Three-index conditions on a few orbitals: cyclic CH₂S₂ with C–S at 2.5 Å, (8e, 8o)

The model geometry is C2v, with these bond lengths in Å: each C–S 1.79; S1–S2 2.10; each C–H 1.09. Angle: H1–C–S1 116°. Dihedral: H1–C–S1–S2 about 111°. From there C–S1 and C–S2 are set to 2.5 Å, with the other exactly given coordinates fixed. H is the Coulomb Hamiltonian of 8 electrons in the 8 natural orbitals of a ¹A₁ CASSCF/def2-SVP solution, with 16 inner orbitals (7 a₁, 2 a₂, 2 b₁, 5 b₂) kept full. This finite model is defined by its integrals in double precision, and its lower bounds say nothing about the continuum.

Orbitals (C2v labels; main atomic weights):
1 (a₁): σ(C–H); C 2s 50%, H 1s 42%
2 (b₁): σ(C–H); C 2p 57%, H 1s 42%
3 (a₁): σ(C–S); S 3p 59%, C 2p 31%
4 (b₂): σ(C–S); S 3p 51%, C 2p 49%
5 (b₂): σ*(C–S); C 2p 50%, S 3p 49%
6 (a₁): σ*(C–S); C 2p 43%, S 3p 40%
7 (a₁): σ*(C–H); H 1s 54%, C 2s 27%
8 (b₁): σ*(C–H); H 1s 56%, C 2p 38%

The determinant Φ with occupations |22220000⟩ lies at −833.5858 hartree. E is H's lowest singlet eigenvalue, in millihartree (mEh) from there, and −E will be called the correlation energy. On which orbitals must T1 and T2′ be imposed to mend the DQG lower bound?

Energy bounds are rounded outwards (lower ones down, upper ones up). The gaps and percentages that follow come from the printed numbers.

⟨H⟩ is linear in the one- and two-electron density matrices (the moments), so its minimum under conditions that every state obeys is a lower bound, here certified in interval arithmetic. The minimizing moments are called the optimum. With annihilators a, occupations n = a†a and their total N, ⟨B†B⟩ ≥ 0 for any linear combination B of monomials aa (D), a†a† (Q) or a†a (G). For aaa (T1) or a†aa (T2), the three-electron terms cancel in ⟨B†B + BB†⟩ ≥ 0. T2′ is ⟨B†B + CC†⟩ ≥ 0, where C is of type a†aa and B adds single annihilators to it. The moments are spin-invariant, and obey the sum rules ⟨X(N − 8)⟩ = ⟨XS_z⟩ = 0 for X = 1 or a†a.

Full CI (492 ¹A₁ functions) gives a state Ψ with the leading weights |22220000⟩ 0.790, |22111100⟩ 0.068, |22202000⟩ 0.066, |22020200⟩ 0.025, |22200200⟩ 0.012, |22002200⟩ 0.0088 and occupations 1.980, 1.975, 1.850, 1.746, 0.236, 0.171, 0.021, 0.021. Ψ proves E ≤ −159.359 and is numerically exact, so a lower bound's gap to that is its own slack. DQG gives E ≥ −181.3 in 0.3 s, a gap of 21.941 mEh, or 14% of the correlation energy.

Restricted to k orbitals, T1 and T2′ are matrices with one row for each operator, or k(2k² − k + 1) spin-adapted rows. The DQG optimum, with (uncertified) occupations 1.968, 1.969, 1.841, 1.726, 0.246, 0.192, 0.030, 0.028, violates them by over 10⁻⁵ on 11 of the 28 pairs, 51 of the 56 triples and 70 of the 70 quadruples of orbitals. An eigenvalue is the least value of a condition's mean square over B with coefficients of norm 1. Each line below adds the conditions on one of the most violated sets to DQG, or on all sets of a size at once, as separate matrices.
orbitals | rows | lowest eigenvalue | E ≥ | DQG gap closed
{4,5} | 14 | −0.0061 | −181.3 | 0%
{1,8} | 14 | −0.0058 | −181.0 | 1.4%
{4,5,6} | 48 | −0.015 | −180.8 | 2.3%
{3,5,6} | 48 | −0.015 | −180.6 | 3.2%
{3,4,6} | 48 | −0.015 | −180.4 | 4.1%
{3,4,5,6} | 116 | −0.027 | −178.64 | 12%
{1,4,5,6} | 116 | −0.017 | −180.4 | 4.1%
{4,5,6,7} | 116 | −0.016 | −180.5 | 3.6%
{1,3,5,6} | 116 | −0.016 | −180.3 | 4.6%
all pairs | 392 | – | −180.8 | 2.3%
all triples | 2688 | – | −178.52 | 13%
all quadruples | 8120 | – | −174.05 | 33%

Now grow the best of those quadruples, 3, 4 [σ(C–S)] and 5, 6 [σ*(C–S)], by adding each time the orbital that exposes the lowest eigenvalue. The DQG optimum violates T1 on the set. Take B₁ = a₅↓a₅↑a₃↑ and B₂ = a₆↓a₆↑a₃↑ (braces are anticommutators).
rounded mean of | Ψ | DQG
{B₁†, B₁} = n₃↑n₅↑n₅↓ + (1−n₃↑)(1−n₅↑)(1−n₅↓) = 1 − n₃↑ − n₅↑ − n₅↓ + n₃↑n₅↑ + n₃↑n₅↓ + n₅↑n₅↓ | 0.096 | 0.097
{B₂†, B₂} = n₃↑n₆↑n₆↓ + (1−n₃↑)(1−n₆↑)(1−n₆↓) | 0.016 | −0.003
{B₁†, B₂} = [n₃↑ + (1−n₃↑)]a†₅↑a†₅↓a₆↓a₆↑ = a†₅↑a†₅↓a₆↓a₆↑ | 0.037 | 0.036
The last column's −0.003 for B₂ is already impossible, and the cross term makes it worse. For B = B₁ − 2B₂, ⟨B†B + BB†⟩ = 0.097 − 4×0.003 − 4×0.036 = −0.059, against 0.012 in Ψ.
The DQG optimum violates T2′ on the set. Take B₁ = a†₅↓a₆↑a₄↑ and B₂ = a†₆↓a₅↑a₄↑.
rounded mean of | Ψ | DQG
{B₁†, B₁} = n₄↑(1−n₅↓)n₆↑ + (1−n₄↑)n₅↓(1−n₆↑) = n₅↓ − n₄↑n₅↓ + n₄↑n₆↑ − n₅↓n₆↑ | 0.097 | 0.101
{B₂†, B₂} = n₄↑n₅↑(1−n₆↓) + (1−n₄↑)(1−n₅↑)n₆↓ | 0.016 | −0.004
{B₁†, B₂} = −[n₄↑ + (1−n₄↑)]a†₆↑a†₆↓a₅↓a₅↑ = −a†₆↑a†₆↓a₅↓a₅↑ | −0.037 | −0.036
The last column's −0.004 for B₂ is already impossible, and the cross term makes it worse. For B = B₁ + 2B₂, ⟨B†B + BB†⟩ = 0.101 − 4×0.004 − 4×0.036 = −0.059, against 0.013 in Ψ. With 116 rows on {3,4,5,6} (0.3 s), E ≥ −178.64: 12% of the DQG gap is closed.

Adding orbital 1, 2, 7 or 8 would expose an eigenvalue of −0.0096, −0.0064, −0.0093 or −0.0025, so 1 [σ(C–H)] is next. The previous optimum violates T1 on the enlarged set. Take B₁ = a₃↓a₃↑a₁↑, B₂ = a₄↓a₄↑a₁↑ and B₃ = a₅↓a₅↑a₁↑.
rounded mean of | Ψ | optimum
{B₁†, B₁} = n₁↑n₃↑n₃↓ + (1−n₁↑)(1−n₃↑)(1−n₃↓) = 1 − n₁↑ − n₃↑ − n₃↓ + n₁↑n₃↑ + n₁↑n₃↓ + n₃↑n₃↓ | 0.8804 | 0.8817
{B₂†, B₂} = n₁↑n₄↑n₄↓ + (1−n₁↑)(1−n₄↑)(1−n₄↓) | 0.8298 | 0.8276
{B₃†, B₃} = n₁↑n₅↑n₅↓ + (1−n₁↑)(1−n₅↑)(1−n₅↓) | 0.0857 | 0.0717
{B₁†, B₂} = [n₁↑ + (1−n₁↑)]a†₃↑a†₃↓a₄↓a₄↑ = a†₃↑a†₃↓a₄↓a₄↑ | 0.0310 | 0.0311
{B₁†, B₃} = [n₁↑ + (1−n₁↑)]a†₃↑a†₃↓a₅↓a₅↑ = a†₃↑a†₃↓a₅↓a₅↑ | −0.0567 | −0.0544
{B₂†, B₃} = [n₁↑ + (1−n₁↑)]a†₄↑a†₄↓a₅↓a₅↑ = a†₄↑a†₄↓a₅↓a₅↑ | −0.2493 | −0.2444
For B = B₁ + 4B₂ + 13B₃, the last column gives ⟨B†B + BB†⟩ = 0.8817 + 16×0.8276 + 169×0.0717 + 8×0.0311 − 26×0.0544 − 104×0.2444 = −0.3426, against 1.4871 in Ψ.
The previous optimum violates T2′ on the enlarged set. Take B₁ = a†₁↓a₆↑a₅↑ and B₂ = a†₁↓a₄↑a₁↑.
rounded mean of | Ψ | optimum
{B₁†, B₁} = (1−n₁↓)n₅↑n₆↑ + n₁↓(1−n₅↑)(1−n₆↑) = n₁↓ − n₁↓n₅↑ − n₁↓n₆↑ + n₅↑n₆↑ | 0.8010 | 0.8019
{B₂†, B₂} = n₁↑(1−n₁↓)n₄↑ + (1−n₁↑)n₁↓(1−n₄↑) | 0.0048 | 0.0000
{B₁†, B₂} = [(1−n₁↓) + n₁↓]a†₅↑a†₆↑a₄↑a₁↑ = a†₅↑a†₆↑a₄↑a₁↑ | 0.0099 | 0.0301
In the last column B₂ has a mean square of about zero, which by Cauchy–Schwarz leaves no room for such a cross term. For B = B₁ − 17B₂, ⟨B†B + BB†⟩ = 0.8019 + 289×0.0000 − 34×0.0301 = −0.2215, against 1.8516 in Ψ. With 230 rows on {1,3,4,5,6} (0.4 s), E ≥ −176.23: 23% of the DQG gap is closed.

Adding orbital 2, 7 or 8 would expose an eigenvalue of −0.0056, −0.016 or −0.0061, so 7 [σ*(C–H)] is next. The previous optimum violates T1 on the enlarged set. Take B₁ = a₇↓a₇↑a₅↑ and B₂ = a₇↑a₄↓a₁↑.
rounded mean of | Ψ | optimum
{B₁†, B₁} = n₅↑n₇↑n₇↓ + (1−n₅↑)(1−n₇↑)(1−n₇↓) = 1 − n₅↑ − n₇↑ − n₇↓ + n₅↑n₇↑ + n₅↑n₇↓ + n₇↑n₇↓ | 0.8698 | 0.8790
{B₂†, B₂} = n₁↑n₄↓n₇↑ + (1−n₁↑)(1−n₄↓)(1−n₇↑) | 0.0051 | 0.0002
{B₁†, B₂} = −[n₇↑ + (1−n₇↑)]a†₅↑a†₇↓a₄↓a₁↑ = −a†₅↑a†₇↓a₄↓a₁↑ | 0.0252 | 0.0489
In the last column the cross term's size exceeds the Cauchy–Schwarz limit √(0.8790×0.0002) = 0.0133. For B = B₁ − 12B₂, ⟨B†B + BB†⟩ = 0.8790 + 144×0.0002 − 24×0.0489 = −0.2658, against 0.9994 in Ψ.
The previous optimum violates T2′ on the enlarged set. Take B₁ = a†₁↓a₇↑a₅↑ and B₂ = a†₅↓a₇↑a₁↑.
rounded mean of | Ψ | optimum
{B₁†, B₁} = (1−n₁↓)n₅↑n₇↑ + n₁↓(1−n₅↑)(1−n₇↑) = n₁↓ − n₁↓n₅↑ − n₁↓n₇↑ + n₅↑n₇↑ | 0.8697 | 0.8749
{B₂†, B₂} = n₁↑(1−n₅↓)n₇↑ + (1−n₁↑)n₅↓(1−n₇↑) | 0.0041 | −0.0007
{B₁†, B₂} = −[n₇↑ + (1−n₇↑)]a†₅↑a†₅↓a₁↓a₁↑ = −a†₅↑a†₅↓a₁↓a₁↑ | 0.0185 | 0.0403
The last column's −0.0007 for B₂ is already impossible, and the cross term makes it worse. For B = B₁ − 13B₂, ⟨B†B + BB†⟩ = 0.8749 − 169×0.0007 − 26×0.0403 = −0.2912, against 1.0816 in Ψ. With 402 rows on {1,3,4,5,6,7} (1.2 s), E ≥ −170.87: 48% of the DQG gap is closed.

Adding orbital 2 or 8 would expose an eigenvalue of −0.0062 or −0.0051, so 2 [σ(C–H)] is next. With 644 rows on {1,2,3,4,5,6,7} (1.8 s), E ≥ −167.82: 61% of the DQG gap is closed.

Orbital 8 [σ*(C–H)] comes last. With 968 rows on {1,2,3,4,5,6,7,8} (3.2 s), E ≥ −160.712: 94% of the DQG gap is closed, and 1.353 mEh (0.85% of the correlation energy) is left.

Leaving one orbital out loses part of the full gain, from DQG to T1 and T2′ on all orbitals:
orbital | occupation in Ψ | E ≥ | share of the full gain lost
1 [σ(C–H)] | 1.980 | −173.75 | 63%
2 [σ(C–H)] | 1.975 | −168.07 | 36%
3 [σ(C–S)] | 1.850 | −169.42 | 42%
4 [σ(C–S)] | 1.746 | −168.27 | 37%
5 [σ*(C–S)] | 0.236 | −168.55 | 38%
6 [σ*(C–S)] | 0.171 | −171.25 | 51%
7 [σ*(C–H)] | 0.021 | −171.65 | 53%
8 [σ*(C–H)] | 0.021 | −167.82 | 35%

So 6 of the 8 orbitals, with 42% of the rows, bring 51% of what all 8 gain.